Three-index conditions on a few orbitals: HNC⁻, (7e, 7o)

The model geometry is Cs, with these bond lengths in Å: C–N 1.23; N–H 1.16. Angle: H–N–C 118°. H is the Coulomb Hamiltonian of 7 electrons in the 7 natural orbitals of a ²A′ CASSCF/cc-pVDZ solution, with 4 inner orbitals (4 a′) kept full. This finite model is defined by its integrals in double precision, and its lower bounds say nothing about the continuum.

Orbitals (Cs labels; main atomic weights):
1 (a′): σ(C–N); N 2p 50%, C 2p 39%
2 (a′): σ(N–H); N 2p 58%, H 1s 23%
3 (a″): π(C–N); N 2p 64%, C 2p 35%
4 (a′): mixed; C 2p 50%, H 1s 32%
5 (a″): π*(C–N); C 2p 60%, N 2p 36%
6 (a′): σ*(N–H); N 2p 39%, C 2p 27%, H 1s 26%
7 (a′): σ*(C–N); C 2p 36%, N 2p 24%, C 2s 19%

The determinant Φ with occupations |2221000⟩ and unpaired spins up lies at −92.7571 hartree. E is H's lowest doublet eigenvalue, in millihartree (mEh) from there, and −E will be called the correlation energy. On which orbitals must T1 and T2′ be imposed to mend the DQG lower bound?

Energy bounds are rounded outwards (lower ones down, upper ones up). The gaps and percentages that follow come from the printed numbers.

⟨H⟩ is linear in the one- and two-electron density matrices (the moments), so its minimum under conditions that every state obeys is a lower bound, here certified in interval arithmetic. The minimizing moments are called the optimum. With annihilators a, occupations n = a†a and their total N, ⟨B†B⟩ ≥ 0 for any linear combination B of monomials aa (D), a†a† (Q) or a†a (G). For aaa (T1) or a†aa (T2), the three-electron terms cancel in ⟨B†B + BB†⟩ ≥ 0. T2′ is ⟨B†B + CC†⟩ ≥ 0, where C is of type a†aa and B adds single annihilators to it. With S_z = S = 1/2, the sum rules are ⟨X(N↑ − 4)⟩ = ⟨X(N↓ − 3)⟩ = ⟨XS₊⟩ = 0 for X = 1 or a†a.

Full CI (404 ²A′ functions) gives a state Ψ with the leading weights |2221000⟩ 0.933, |2121010⟩ 0.016, |2201200⟩ 0.014, |2111110⟩ 0.0080, |2021020⟩ 0.0070, |1211101⟩ 0.0066 and occupations 1.981, 1.954, 1.949, 0.999, 0.051, 0.049, 0.019. Ψ proves E ≤ −107.786 and is numerically exact, so a lower bound's gap to that is its own slack. DQG gives E ≥ −114.14 in 0.6 s, a gap of 6.354 mEh, or 5.9% of the correlation energy.

Restricted to k orbitals, T1 and T2′ are matrices with one row for each operator, or C(2k,3) + 2k C(2k,2) + 2k rows. The DQG optimum, with (uncertified) occupations 1.978, 1.950, 1.939, 0.998, 0.062, 0.052, 0.020, violates them by over 10⁻⁵ on 2 of the 21 pairs, 18 of the 35 triples and 33 of the 35 quadruples of orbitals. An eigenvalue is the least value of a condition's mean square over B with coefficients of norm 1. Each line below adds the conditions on one of the most violated sets to DQG, or on all sets of a size at once, as separate matrices.
orbitals | rows | lowest eigenvalue | E ≥ | DQG gap closed
{1,7} | 32 | −0.00051 | −114.12 | 0.3%
{3,5} | 32 | −0.00035 | −114.14 | 0%
{2,4,6} | 116 | −0.0060 | −113.75 | 6.1%
{1,4,7} | 116 | −0.0024 | −113.94 | 3.1%
{2,3,5} | 116 | −0.0016 | −114.11 | 0.5%
{2,3,4,6} | 288 | −0.0090 | −113.55 | 9.3%
{2,4,5,6} | 288 | −0.0084 | −113.61 | 8.3%
{1,2,4,6} | 288 | −0.0081 | −113.36 | 12%
{2,4,6,7} | 288 | −0.0072 | −113.49 | 10%
all pairs | 672 | – | −114.12 | 0.3%
all triples | 4060 | – | −113.47 | 11%

Now grow the best of those quadruples, 1 [σ(C–N)], 2 [σ(N–H)], 4 [mixed] and 6 [σ*(N–H)], by adding each time the orbital that exposes the lowest eigenvalue. The DQG optimum violates T1 on the set. Take B₁ = a₆↓a₆↑a₄↓ and B₂ = a₆↓a₄↑a₂↓ (braces are anticommutators).
rounded mean of | Ψ | DQG
{B₁†, B₁} = n₄↓n₆↑n₆↓ + (1−n₄↓)(1−n₆↑)(1−n₆↓) = 1 − n₄↓ − n₆↑ − n₆↓ + n₄↓n₆↑ + n₄↓n₆↓ + n₆↑n₆↓ | 0.9574 | 0.9625
{B₂†, B₂} = n₂↓n₄↑n₆↓ + (1−n₂↓)(1−n₄↑)(1−n₆↓) | 0.0122 | 0.0113
{B₁†, B₂} = [n₆↓ + (1−n₆↓)]a†₄↓a†₆↑a₄↑a₂↓ = a†₄↓a†₆↑a₄↑a₂↓ | 0.1037 | 0.1118
In the last column the cross term's size exceeds the Cauchy–Schwarz limit √(0.9625×0.0113) = 0.1043. For B = B₁ − 8B₂, ⟨B†B + BB†⟩ = 0.9625 + 64×0.0113 − 16×0.1118 = −0.1031, against 0.0790 in Ψ.
The DQG optimum violates T2′ on the set. Take B₁ = a†₄↑a₆↓a₄↓ and B₂ = a†₆↑a₆↓a₂↓.
rounded mean of | Ψ | DQG
{B₁†, B₁} = (1−n₄↑)n₄↓n₆↓ + n₄↑(1−n₄↓)(1−n₆↓) = n₄↑ − n₄↑n₄↓ − n₄↑n₆↓ + n₄↓n₆↓ | 0.9661 | 0.9688
{B₂†, B₂} = n₂↓(1−n₆↑)n₆↓ + (1−n₂↓)n₆↑(1−n₆↓) | 0.0127 | 0.0116
{B₁†, B₂} = −[n₆↓ + (1−n₆↓)]a†₄↓a†₆↑a₄↑a₂↓ = −a†₄↓a†₆↑a₄↑a₂↓ | −0.1037 | −0.1118
In the last column the cross term's size exceeds the Cauchy–Schwarz limit √(0.9688×0.0116) = 0.1060. For B = B₁ + 8B₂, ⟨B†B + BB†⟩ = 0.9688 + 64×0.0116 − 16×0.1118 = −0.0776, against 0.1197 in Ψ. With 288 rows on {1,2,4,6} (0.9 s), E ≥ −113.36: 12% of the DQG gap is closed.

Adding orbital 3, 5 or 7 would expose an eigenvalue of −0.0033, −0.0019 or −0.0037, so 7 [σ*(C–N)] is next. The previous optimum violates T1 on the enlarged set. For B = a₇↓a₄↑a₁↓, {B†, B} = n₁↓n₄↑n₇↓ + (1−n₁↓)(1−n₄↑)(1−n₇↓) = 1 − n₁↓ − n₄↑ − n₇↓ + n₁↓n₄↑ + n₁↓n₇↓ + n₄↑n₇↓ has the mean 0.0011 in Ψ, but −0.0010 in that optimum.
The previous optimum violates T2′ on the enlarged set. For B = a†₄↓a₇↓a₁↓, {B†, B} = n₁↓(1−n₄↓)n₇↓ + (1−n₁↓)n₄↓(1−n₇↓) = n₄↓ − n₁↓n₄↓ + n₁↓n₇↓ − n₄↓n₇↓ has the mean 0.0012 in Ψ, but −0.0011 in that optimum. With 580 rows on {1,2,4,6,7} (1.8 s), E ≥ −111.91: 35% of the DQG gap is closed.

Adding orbital 3 or 5 would expose an eigenvalue of −0.0029 or −0.0023, so 3 [π(C–N)] is next. The previous optimum violates T1 on the enlarged set. Take B₁ = a₆↓a₄↑a₃↓, B₂ = a₄↓a₃↓a₂↑, B₃ = a₆↓a₃↓a₂↑ and B₄ = a₄↓a₄↑a₃↓.
rounded mean of | Ψ | optimum
{B₁†, B₁} = n₃↓n₄↑n₆↓ + (1−n₃↓)(1−n₄↑)(1−n₆↓) = 1 − n₃↓ − n₄↑ − n₆↓ + n₃↓n₄↑ + n₃↓n₆↓ + n₄↑n₆↓ | 0.01639 | 0.01872
{B₂†, B₂} = n₂↑n₃↓n₄↓ + (1−n₂↑)(1−n₃↓)(1−n₄↓) | 0.01593 | 0.01458
{B₃†, B₃} = n₂↑n₃↓n₆↓ + (1−n₂↑)(1−n₃↓)(1−n₆↓) | 0.01038 | 0.00974
{B₄†, B₄} = n₃↓n₄↑n₄↓ + (1−n₃↓)(1−n₄↑)(1−n₄↓) | 0.00319 | 0.00408
{B₁†, B₂} = −[n₃↓ + (1−n₃↓)]a†₄↑a†₆↓a₄↓a₂↑ = −a†₄↑a†₆↓a₄↓a₂↑ | −0.00952 | −0.01025
{B₁†, B₃} = −[n₃↓n₆↓ − (1−n₃↓)(1−n₆↓)]a†₄↑a₂↑ = (1 − n₃↓ − n₆↓)a†₄↑a₂↑ | 0.00314 | 0.00354
{B₁†, B₄} = [n₃↓n₄↑ − (1−n₃↓)(1−n₄↑)]a†₆↓a₄↓ = −(1 − n₃↓ − n₄↑)a†₆↓a₄↓ | 0.00103 | 0.00303
{B₂†, B₃} = [n₂↑n₃↓ − (1−n₂↑)(1−n₃↓)]a†₄↓a₆↓ = −(1 − n₂↑ − n₃↓)a†₄↓a₆↓ | 0.00049 | 0.00230
{B₂†, B₄} = −[n₃↓n₄↓ − (1−n₃↓)(1−n₄↓)]a†₂↑a₄↑ = (1 − n₃↓ − n₄↓)a†₂↑a₄↑ | 0.00333 | 0.00344
{B₃†, B₄} = −[n₃↓ + (1−n₃↓)]a†₂↑a†₆↓a₄↓a₄↑ = −a†₂↑a†₆↓a₄↓a₄↑ | −0.00040 | −0.00072
For B = 2B₁ + 2B₂ − B₃ − 3B₄, the last column gives ⟨B†B + BB†⟩ = 4×0.01872 + 4×0.01458 + 0.00974 + 9×0.00408 − 8×0.01025 − 4×0.00354 − 12×0.00303 − 4×0.00230 − 12×0.00344 − 6×0.00072 = −0.00766, against 0.02297 in Ψ.
The previous optimum violates T2′ on the enlarged set. Take B₁ = a†₇↑a₃↓a₁↓ and B₂ = a†₃↑a₇↓a₁↓.
rounded mean of | Ψ | optimum
{B₁†, B₁} = n₁↓n₃↓(1−n₇↑) + (1−n₁↓)(1−n₃↓)n₇↑ = n₇↑ + n₁↓n₃↓ − n₁↓n₇↑ − n₃↓n₇↑ | 0.9624 | 0.9589
{B₂†, B₂} = n₁↓(1−n₃↑)n₇↓ + (1−n₁↓)n₃↑(1−n₇↓) | 0.0013 | −0.0001
{B₁†, B₂} = −[n₁↓ + (1−n₁↓)]a†₃↑a†₃↓a₇↓a₇↑ = −a†₃↑a†₃↓a₇↓a₇↑ | 0.0110 | 0.0179
The last column's −0.0001 for B₂ is already impossible, and the cross term makes it worse. For B = B₁ − 31B₂, ⟨B†B + BB†⟩ = 0.9589 − 961×0.0001 − 62×0.0179 = −0.2470, against 1.5297 in Ψ. With 1,024 rows on {1,2,3,4,6,7} (2.6 s), E ≥ −111.33: 44% of the DQG gap is closed.

Orbital 5 [π*(C–N)] comes last. With 1,652 rows on {1,2,3,4,5,6,7} (6.8 s), E ≥ −108.205: 93% of the DQG gap is closed, and 0.419 mEh (0.39% of the correlation energy) is left.

Leaving one orbital out loses part of the full gain, from DQG to T1 and T2′ on all orbitals:
orbital | occupation in Ψ | E ≥ | share of the full gain lost
1 [σ(C–N)] | 1.981 | −111.97 | 63%
2 [σ(N–H)] | 1.954 | −112.38 | 70%
3 [π(C–N)] | 1.949 | −111.30 | 52%
4 [mixed] | 0.999 | −111.47 | 55%
5 [π*(C–N)] | 0.051 | −111.33 | 53%
6 [σ*(N–H)] | 0.049 | −112.44 | 71%
7 [σ*(C–N)] | 0.019 | −111.82 | 61%